Bounds on the strength of the ¹A′ → ¹A″ line of HSeCl

HSeCl lies in the yz plane, with z pointing from Se to Cl and H on the +y side. It has Se–H = 1.48 Å, Se–Cl = 2.21 Å and ∠HSeCl = 95°. Ĥ is the Coulomb Hamiltonian of 14 electrons (38 more are frozen) in 9 orbitals: 15a′² 16a′² 17a′² 18a′² 6a″² 19a′² 7a″² of Hartree–Fock (RHF) in cc-pVDZ, and the 2 virtual combinations closest to the STO-3G space. Its rounded integrals define a finite-basis problem, not the continuum one. Energies are in mEh, with totals counted from E(RHF) = −2859.888 Eh. The Fock levels are 15a′ −1111 (81% on Cl), 16a′ −906 (67% on Se), 17a′ −571 (45% on Se), 18a′ −507 (59% on Cl), 6a″ −496 (81% on Cl), 19a′ −451 (73% on Cl), 7a″ −365 (80% on Se), 20a′ 110 (62% on Se) and 21a′ 305 (51% on H). Percentages are uncertified weights of orbitals on atoms and, below, of vectors in excitations i → a of the RHF determinant (only the largest are listed). The active orbitals are then relaxed to minimize the mean energy of the two states below (CASSCF), and keep their names.

ψ₀ is the lowest of 302 ¹A′ states and ψ₁ the lowest of 238 ¹A″ states (in Cs), ω above it. Bound T = |⟨ψ₁|Σx|ψ₀⟩|, with the sum over electrons, in bohr, and this component's oscillator strength f = ⅔ωT² (ω in Eh), given sharp floors under the next level of each symmetry. The trial pairs φ₀, φ₁ start from the determinant with RHF's occupations and its best combination of single excitations (rank 0/1), and are improved by the Ritz method in their Krylov spaces. Bounds are rounded outwards. Widths are taken from the printed bounds; other table entries, intermediate steps and diagnostics use unrounded values.

As an exception, the bounds on f come from the printed ones on T and ω. The sines s₀ and s₁ and the margin e are rounded up, and the percentage after “at least” down.

ψ₁ is 94% 7a″ → 20a′. The second levels, rounded down and proved by untimed Cholesky factorizations, are β = 160 for ¹A′ (82% 19a′ → 20a′) and 183 for ¹A″ (83% 6a″ → 20a′). Filling the highest eigenvalues of x in these orbitals, 1.14, 0.95, 0, 0, 0, 0 and 0, with 14 electrons gives ‖Σx‖ ≤ 4.2.

A trial state with mean energy E and spread σ is within an angle tan θ ≤ σ/(β − E) of its target; call the resulting sines s₀ and s₁. Let t = |⟨φ₁|Σx|φ₀⟩|, and let Δ_j = √(‖Σx φ_j‖² − t²) be the size of whatever else the operator makes of φ_j. Splitting each ψ along and across its φ, Cauchy–Schwarz puts T within e = s₁Δ₀ + s₀Δ₁ + s₀s₁‖Σx‖ of t cos θ₀ cos θ₁.

At Krylov 8, tan θ₀ ≤ 3.081/(160 + 36.326) and tan θ₁ ≤ 4.780/(183 − 87.753), so s₀ = 0.0157 and s₁ = 0.0502. There t = 0.07394, Δ₀ = 0.391 (69% 7a″ → 21a′ and 12% 6a″ → 21a′) and Δ₁ = 1.11 (79% 16a′ → 20a′). So e = 0.0502×0.391 + 0.0157×1.11 + 0.0157×0.0502×4.2 ≈ 0.0404, and T lies between 0.9986×0.07394 − e and 0.07394 + e, in [0.033, 0.115]. Temple's corrections σ²/(β − E) are 0.0483 and 0.240, which put ω in [123.83, 124.13] about E₁ − E₀ = 124.079.
trial pair | dimensions | ms | t | Δ₀ | Δ₁ | s₀ | s₁ | T | ω | f
rank 0/1 | 1/4 | 0.3 | 0.09680 | 0.389 | 1.12 | 0.783 | 0.951 | [0, 4.5] | [−420, 375] | ≤ 5.1
Krylov 2 | 2/2 | 0.6 | 0.09364 | 0.406 | 1.11 | 0.379 | 0.671 | [0, 1.9] | [57, 160] | [0, 0.39]
Krylov 4 | 4/4 | 1 | 0.08356 | 0.390 | 1.11 | 0.118 | 0.352 | [0, 0.53] | [111, 128] | [0, 0.024]
Krylov 6 | 6/6 | 1 | 0.07640 | 0.389 | 1.11 | 0.0414 | 0.140 | [0, 0.21] | [122.2, 124.6] | [0, 0.0037]
Krylov 8 | 8/8 | 2 | 0.07394 | 0.391 | 1.11 | 0.0157 | 0.0502 | [0.033, 0.115] | [123.83, 124.13] | [0, 0.0011]
Krylov 12 | 12/12 | 2 | 0.07528 | 0.391 | 1.11 | 0.00287 | 0.0141 | [0.066, 0.085] | [124.044, 124.065] | [0.00036, 0.00060]
Krylov 16 | 16/16 | 3 | 0.07545 | 0.391 | 1.11 | 0.000414 | 0.00544 | [0.0728, 0.0781] | [124.056, 124.060] | [0.000438, 0.000505]
Krylov 24 | 24/24 | 5 | 0.07508 | 0.391 | 1.11 | 8.10×10⁻⁶ | 0.000195 | [0.07499, 0.07517] | [124.059, 124.060] | [0.000465, 0.000468]

At Krylov 24, 89% of e comes from the upper state's angle alone; the upper state is 95 below its β, and the lower one 196. T's interval, of first order in the errors, is 0.24% of its middle wide, while ω's, of second order, is 0.00081%. This space has no diffuse or outer correlating orbitals, so the real line can lie far from the model's. The starting pair gives f = 0.000772, at least 64% too high.

Varying ∠HSeCl, with new orbitals, Krylov 24 gives:
∠HSeCl | upper state | s₀ | s₁ | T | ω
90° | 94% 7a″ → 20a′ | 8.77×10⁻⁶ | 0.000200 | [0.06083, 0.06102] | [122.243, 122.244]
95° | 94% 7a″ → 20a′ | 8.10×10⁻⁶ | 0.000195 | [0.07499, 0.07517] | [124.059, 124.060]
120° | 93% 7a″ → 20a′ | 2.93×10⁻⁵ | 0.000104 | [0.16083, 0.16098] | [108.020, 108.021]
140° | 92% 7a″ → 20a′ | 0.000138 | 0.000451 | [0.20291, 0.20350] | [70.763, 70.764]
160° | 89% 7a″ → 20a′ | 0.00189 | 0.00172 | [0.2115, 0.2170] | [31.156, 31.157]

So T rises at each step from 90° to 160°. The energy ω is higher at 95° than at any other value shown.